Charge transfer with four strictly correlated electrons on 11 sites of a simple cubic lattice

A finite lattice model has four electrons, at most two per site. The sites are A (0,1,0), B (1,0,1), C (0,1,1), D (1,1,1), E (0,1,2), F (1,1,2), G (0,2,2), H (1,2,2), J (0,3,2), K (1,3,2), L (1,1,3). The Coulomb pair energy 120/r is rounded to w = 120, 85, 69, 60, 54, 49, 42, 40, 38, 36 at squared distances r² = 1, 2, 3, 4, 5, 6, 8, 9, 10, 11. A pair on one site has w = 240. For 0 ≤ x ≤ 0.8 the mean occupations are ρ = A x, B 0.8 − x, C 0.2, D 0.3, E x, F 0.3, G 0.4, H 0.3, J 0.8 − x, K 0.6, L 0.3. A plan is a mixture of configurations (lists of occupied sites) with these means, and V(x) is the least mean repulsion of any plan.

The pair energies are
    A   B   C   D   E   F   G   H   J   K   L
A 240  69 120  85  60  54  54  49  42  40  38
B     240  85 120  69  85  49  54  36  38  54
C         240 120 120  85  85  69  54  49  54
D             240  85 120  69  85  49  54  60
E                 240 120 120  85  60  54  85
F                     240  85 120  54  60 120
G                         240 120 120  85  69
H                             240  85 120  85
J                                 240 120  49
K                                     240  54
L                                         240

Lower bounds. For a potential u on the sites, let c be the least of repulsion minus summed u over the 880 configurations. Averaging over a plan gives V(x) ≥ c + Σ u_i ρ_i(x), a line of slope u_A + u_E − u_B − u_J. Each u below is optimal at the stated x, and a configuration that attains c is in brackets.
1. At x = 0, u = (0, 49, 48, 91, 54, 74, 129, 115, 124, 99, 25) has c = 335 − 288 = 47 (ABHJ) and Σuρ = 350.5 − 119x, so V ≥ 397.5 − 119x.
2. At x = 0.8, u = (14, 5, 91, 68, 119, 78, 103, 79, 0, 8, 21) has c = 386 − 217 = 169 (ABEH) and Σuρ = 142 + 128x, so V ≥ 311 + 128x.
3. Lines 1 and 2 cross at x ≈ 0.35, where u = (0, 24, 59, 74, 65, 73, 66, 63, 44, 46, 12) has c = 378 − 185 = 193 (ADEK) and Σuρ = 186.8 − 3x, so V ≥ 379.8 − 3x.
4. Lines 1 and 3 cross at x ≈ 0.15, where u = (0, 24, 48, 66, 54, 70, 93, 71, 84, 59, 17) has c = 335 − 179 = 156 (ABHJ) and Σuρ = 235.8 − 54x, so V ≥ 391.8 − 54x.
5. Lines 2 and 3 cross at x ≈ 0.53, where u = (0, 8, 71, 61, 77, 67, 71, 72, 3, 11, 14) has c = 386 − 157 = 229 (ABEH) and Σuρ = 122.2 + 66x, so V ≥ 351.2 + 66x.
6. Lines 1 and 4 cross at x ≈ 0.09, where u = (0, 41, 48, 83, 54, 70, 125, 103, 116, 91, 17) has c = 335 − 260 = 75 (ABHJ) and Σuρ = 321.7 − 103x, so V ≥ 396.7 − 103x.
7. Lines 3 and 4 cross at x ≈ 0.24, where u = (0, 24, 53, 69, 59, 75, 65, 71, 56, 59, 19) has c = 323 − 144 = 179 (ADJL) and Σuρ = 206.2 − 21x, so V ≥ 385.2 − 21x.
8. Lines 3 and 5 cross at x ≈ 0.41, where u = (0, 9, 66, 61, 72, 62, 71, 67, 12, 16, 14) has c = 378 − 149 = 229 (ADEK) and Σuρ = 129.2 + 51x, so V ≥ 358.2 + 51x.
9. Lines 2 and 5 cross at x ≈ 0.65, where u = (0, 8, 71, 61, 99, 71, 89, 68, 3, 7, 14) has c = 386 − 175 = 211 (ABEH) and Σuρ = 127 + 88x, so V ≥ 338 + 88x.
10. Lines 5 and 8 cross at x ≈ 0.47, where u = (0, 9, 71, 61, 77, 67, 71, 67, 7, 11, 14) has c = 378 − 149 = 229 (ADEK) and Σuρ = 124.7 + 61x, so V ≥ 353.7 + 61x.
11. Lines 2 and 9 cross at x ≈ 0.68, where u = (7, 5, 78, 68, 106, 78, 96, 85, 0, 14, 21) has c = 386 − 203 = 183 (ABEH) and Σuρ = 142 + 108x, so V ≥ 325 + 108x.

Upper bounds. At both ends, and wherever the highest line changes, a plan attains it:
x = 0: 0.3 BFJK + 0.2 BCHJ + 0.1 BDGK + 0.1 BGHJ + 0.1 BGKL + 0.1 DGJL + 0.1 DJKL costs 0.3·393 + 0.2·383 + 0.1·415 + 0.1·464 + 0.1·349 + 0.1·416 + 0.1·386 = 397.5.
Lines 1 and 6, x = 0.8/16 = 0.05: 0.3 BFJK + 0.2 BCHJ + 0.15 DGKL + 0.1 DGJL + 0.05 ABHJ + 0.05 BDGK + 0.05 BEHJ + 0.05 BGJK + 0.05 BGKL costs 0.3·393 + 0.2·383 + 0.15·391 + 0.1·416 + 0.05·335 + 0.05·415 + 0.05·389 + 0.05·448 + 0.05·349 = 391.55.
Lines 6 and 4, x = 4.9/49 = 0.1: 0.2 BCHJ + 0.2 BFJK + 0.2 DGKL + 0.1 ABHJ + 0.1 BEJK + 0.1 BFGK + 0.1 DGJL costs 0.2·383 + 0.2·393 + 0.2·391 + 0.1·335 + 0.1·377 + 0.1·402 + 0.1·416 = 386.4.
Lines 4 and 7, x = 6.6/33 = 0.2: 0.2 BCHJ + 0.2 DGKL + 0.1 ADJL + 0.1 AFGK + 0.1 BEHJ + 0.1 BEJK + 0.1 BFGK + 0.1 BFJK costs 0.2·383 + 0.2·391 + 0.1·323 + 0.1·378 + 0.1·389 + 0.1·377 + 0.1·402 + 0.1·393 = 381.
Lines 7 and 3, x = 5.4/18 = 0.3: 0.2 AFGK + 0.2 BEHJ + 0.1 ADJL + 0.1 BCHJ + 0.1 BCKL + 0.1 BFGK + 0.1 DEJK + 0.1 DGKL costs 0.2·378 + 0.2·389 + 0.1·323 + 0.1·383 + 0.1·334 + 0.1·402 + 0.1·422 + 0.1·391 = 378.9.
Lines 3 and 8, x = 21.6/54 = 0.4: 0.3 AFGK + 0.2 BEHJ + 0.1 ADEK + 0.1 BCHJ + 0.1 BCKL + 0.1 DEJL + 0.1 DGKL costs 0.3·378 + 0.2·389 + 0.1·378 + 0.1·383 + 0.1·334 + 0.1·388 + 0.1·391 = 378.6.
Lines 8 and 10, x = 4.5/10 = 0.45: 0.3 AFGK + 0.2 BEHJ + 0.1 ADEK + 0.1 BCHJ + 0.1 DEKL + 0.05 ADGL + 0.05 BCKL + 0.05 CGKL + 0.05 DEJL costs 0.3·378 + 0.2·389 + 0.1·378 + 0.1·383 + 0.1·392 + 0.05·375 + 0.05·334 + 0.05·396 + 0.05·388 = 381.15.
Lines 10 and 5, x = 2.5/5 = 0.5: 0.2 AFGK + 0.2 BEHJ + 0.1 ADEK + 0.1 ADGL + 0.1 AEKL + 0.1 BCHJ + 0.1 CFGK + 0.1 DEKL costs 0.2·378 + 0.2·389 + 0.1·378 + 0.1·375 + 0.1·331 + 0.1·383 + 0.1·449 + 0.1·392 = 384.2.
Lines 5 and 9, x = 13.2/22 = 0.6: 0.2 CFGK + 0.1 ABEH + 0.1 ADEK + 0.1 ADGL + 0.1 AEHJ + 0.1 AEKL + 0.1 AFGK + 0.1 BEHJ + 0.1 DEKL costs 0.2·449 + 0.1·386 + 0.1·378 + 0.1·375 + 0.1·381 + 0.1·331 + 0.1·378 + 0.1·389 + 0.1·392 = 390.8.
Lines 9 and 11, x = 13/20 = 0.65: 0.2 CFGK + 0.15 ABEH + 0.15 AEHJ + 0.1 ADGL + 0.1 AEKL + 0.1 DEKL + 0.05 ADEK + 0.05 AEFK + 0.05 AFGK + 0.05 DEGK costs 0.2·449 + 0.15·386 + 0.15·381 + 0.1·375 + 0.1·331 + 0.1·392 + 0.05·378 + 0.05·388 + 0.05·378 + 0.05·467 = 395.2.
Lines 11 and 2, x = 14/20 = 0.7: 0.2 AEKL + 0.2 CFGK + 0.1 ABEH + 0.1 ADEH + 0.1 ADGL + 0.1 AEFK + 0.1 AEHJ + 0.1 DEGK costs 0.2·331 + 0.2·449 + 0.1·386 + 0.1·449 + 0.1·375 + 0.1·388 + 0.1·381 + 0.1·467 = 400.6.
x = 0.8: 0.3 ADEH + 0.2 AEKL + 0.2 CFGK + 0.1 AEFK + 0.1 AEGK + 0.1 AEGL costs 0.3·449 + 0.2·331 + 0.2·449 + 0.1·388 + 0.1·413 + 0.1·426 = 413.4.
Mixing neighbouring plans attains it in between, so V is exact throughout. Its greatest sag below its end-to-end chord is 26.85, and relative to that the largest gap was 85% with 2 lines, 28% with 3 or 4, 4.3% with 5 or 6, 4.0% with 7 or 8 and 1.9% with 9 or 10.

At a kink two potentials are optimal, so their difference stops a combination of counts n from fluctuating:
x | slope | in every optimal plan
0.05 | −119 → −103 | 2n(ACE) + n(FG) − n(H) = 1, and also n(ACEFG) = 1
0.1 | −103 → −54 | 32n(GHJK) + 17n(BD) = 81
0.2 | −54 → −21 | 5n(CEF) + 3n(D) + 2n(L) − 28n(GJ) = −23, and also n(GJ) = 1
0.3 | −21 → −3 | 6n(CE) + 5n(D) + n(G) − 2n(F) − 7n(L) − 8n(H) − 12n(J) − 13n(K) = −14, and also n(FHJKL) = 2
0.4 | −3 → 51 | 39n(J) + 37n(K) + 22n(B) + 20n(D) + 18n(F) + 7n(A) + 5n(L) + 3n(H) + 2n(G) = 64, and also n(JK) = 1
0.45 | 51 → 61 | n(CEF) − n(JK) = 0
0.5 | 61 → 66 | 5n(H) − n(B) − 4n(J) = 0
0.6 | 66 → 88 | 11n(E) + 9n(G) + 2n(F) − 2n(HK) = 9, and also n(EG) = 1
0.65 | 88 → 108 | n(H) − n(BJ) = 0
0.7 | 108 → 128 | 13n(CE) + 7n(AG) − 6n(HK) = 14, and also n(ACEG) = 2
For any bias b between −3 and 51, V(x) − bx is least at x = 0.4.